Γ₈⊗(e + t₂) Jahn–Teller model with anharmonicity: bounds on ⟨N⟩

An electronic quartet is coupled to five degenerate vibrations aᵢ through Hermitian 4×4 matrices with ΓᵢΓₖ + ΓₖΓᵢ = 2δᵢₖ. Their number of quanta, N = Σaᵢ†aᵢ, has no cut-off, and in units of one quantum
H = N + 0.1N(N − 1) + ΣᵢΓᵢ(aᵢ + aᵢ†).
Enclose ⟨N⟩ in the lowest of the states that H connects to a state of one quantum that ΣΓᵢaᵢ annihilates.

Bounds are rounded outwards (lower ones down, upper ones up), and pivots are rounded down. Widths come from the printed numbers.

With A = ΣΓᵢaᵢ, anticommutation gives AA† + A†A = 2N + 5. So repeated A† generates a chain from N = 1, along which A†A takes the values 0, 7, 2, 9, 4, …. In this chain d(n) = ⟨n|H|n⟩ and β(n) = ⟨n−1|H|n⟩², counting sites from 0.
d(2j) = (2j+1) + 0.1(2j+1)(2j) = 0.4j² + 2.2j + 1, β(2j) = 2j.
d(2j+1) = (2j+2) + 0.1(2j+2)(2j+1) = 0.4j² + 2.6j + 2.2, β(2j+1) = 2j+7.
Thus d = 1, 2.2, 3.6, 5.2, 7, 9, 11.2, 13.6, … and β = 0, 7, 2, 9, 4, 11, 6, 13, ….

The lowest state is a trial state for H + εN, whose lowest level therefore obeys E(ε) ≤ E(0) + ε⟨N⟩. So E(0) is needed from above, and E(±ε) from below. The state ψ = (100, −89, 36, −18, 5, −2) has Σψ² = 19570 and Σdψ² = 10000 + 17426.2 + 4665.6 + 1684.8 + 175 + 36 = 33987.6, and the links subtract 2(8900√7 + 3204√2 + 648√9 + 90√4 + 10√11) ≥ 60470.9, so ⟨H⟩ ≤ (33987.6 − 60470.9)/19570 ≤ −1.3532. Its own value of N, (10000 + 15842 + 3888 + 1296 + 125 + 24)/19570 ≈ 1.59, is no bound.

For ε = 0.05, d(2j) = 0.4j² + 2.3j + 1.05 and d(2j+1) = 0.4j² + 2.7j + 2.3. For any weight q > 0, a link can lower the energy by at most qψ(n)² + (β/q)ψ(n−1)², by a completed square. So H ≥ diag R, with R(n) = d(n) − q(n) − β(n+1)/q(n+1) and q(0) = 0. The weights q(2j) = 1.6(2j) and q(2j+1) = 0.625(2j+7) give
R(2j) = 0.4j² + 2.3j + 1.05 − 1.6(2j) − 1.6 = 0.4j² − 0.9j − 0.55,
R(2j+1) = 0.4j² + 2.7j + 2.3 − 0.625(2j+7) − 0.625 = 0.4j² + 1.45j − 2.7.
Beyond site 5, R(n) ≥ R(6) = 0.35 ≥ x = −1.2743, so there the pivots of H − x, eliminated inwards by p(n) = d(n) − x − β(n+1)/p(n+1), are at least q(n). From q(6) = 9.6, rounding down:
p(5): 10.5743 − 6/9.6 → 9.9493
p(4): 8.5243 − 11/9.9493 → 7.4186
p(3): 6.6743 − 4/7.4186 → 6.1351
p(2): 5.0243 − 9/6.1351 → 3.5573
p(1): 3.5743 − 2/3.5573 → 3.012
p(0): 2.3243 − 7/3.012 → 0.0002
All are positive, so E(0.05) ≥ −1.2743.

For ε = −0.05, d(2j) = 0.4j² + 2.1j + 0.95 and d(2j+1) = 0.4j² + 2.5j + 2.1. The same q gives R(2j) = 0.4j² − 1.1j − 0.65 and R(2j+1) = 0.4j² + 1.25j − 2.9. Beyond site 5, R(n) ≥ R(6) = −0.35 ≥ x = −1.4339, and from q(6) = 9.6:
p(5): 10.1339 − 6/9.6 → 9.5089
p(4): 8.1839 − 11/9.5089 → 7.027
p(3): 6.4339 − 4/7.027 → 5.8646
p(2): 4.8839 − 9/5.8646 → 3.3492
p(1): 3.5339 − 2/3.3492 → 2.9367
p(0): 2.3839 − 7/2.9367 → 0.0002
So E(−0.05) ≥ −1.4339.

Hence ⟨N⟩ ≥ (−1.2743 + 1.3532)/0.05 = 1.578 and ⟨N⟩ ≤ (−1.3532 + 1.4339)/0.05 = 1.614. With more digits in the energies, and ⟨N⟩ ≈ 1.60 as the scale:
last site kept | ε | lower | upper | width/⟨N⟩
2 | ±0.1 | 0.74 | 2.38 | 1.0
2 | ±0.01 | −6.5 | 9.7 | 10
2 | ±0.001 | −79 | 83 | 101
5 | ±0.1 | 1.577 | 1.617 | 0.025
5 | ±0.01 | 1.585 | 1.607 | 0.014
5 | ±0.001 | 1.50 | 1.69 | 0.12
9 | ±0.1 | 1.578 | 1.616 | 0.024
9 | ±0.01 | 1.5939 | 1.5977 | 0.0024
9 | ±0.001 | 1.59562 | 1.59600 | 2.4e-4

The curvature −E″(0) ≈ 0.37 adds about 0.37|ε| to the width at small ε, while errors in the energies are divided by |ε|. From the row with last site 9 and ε = ±0.001, 1.59562 ≤ ⟨N⟩ ≤ 1.59600.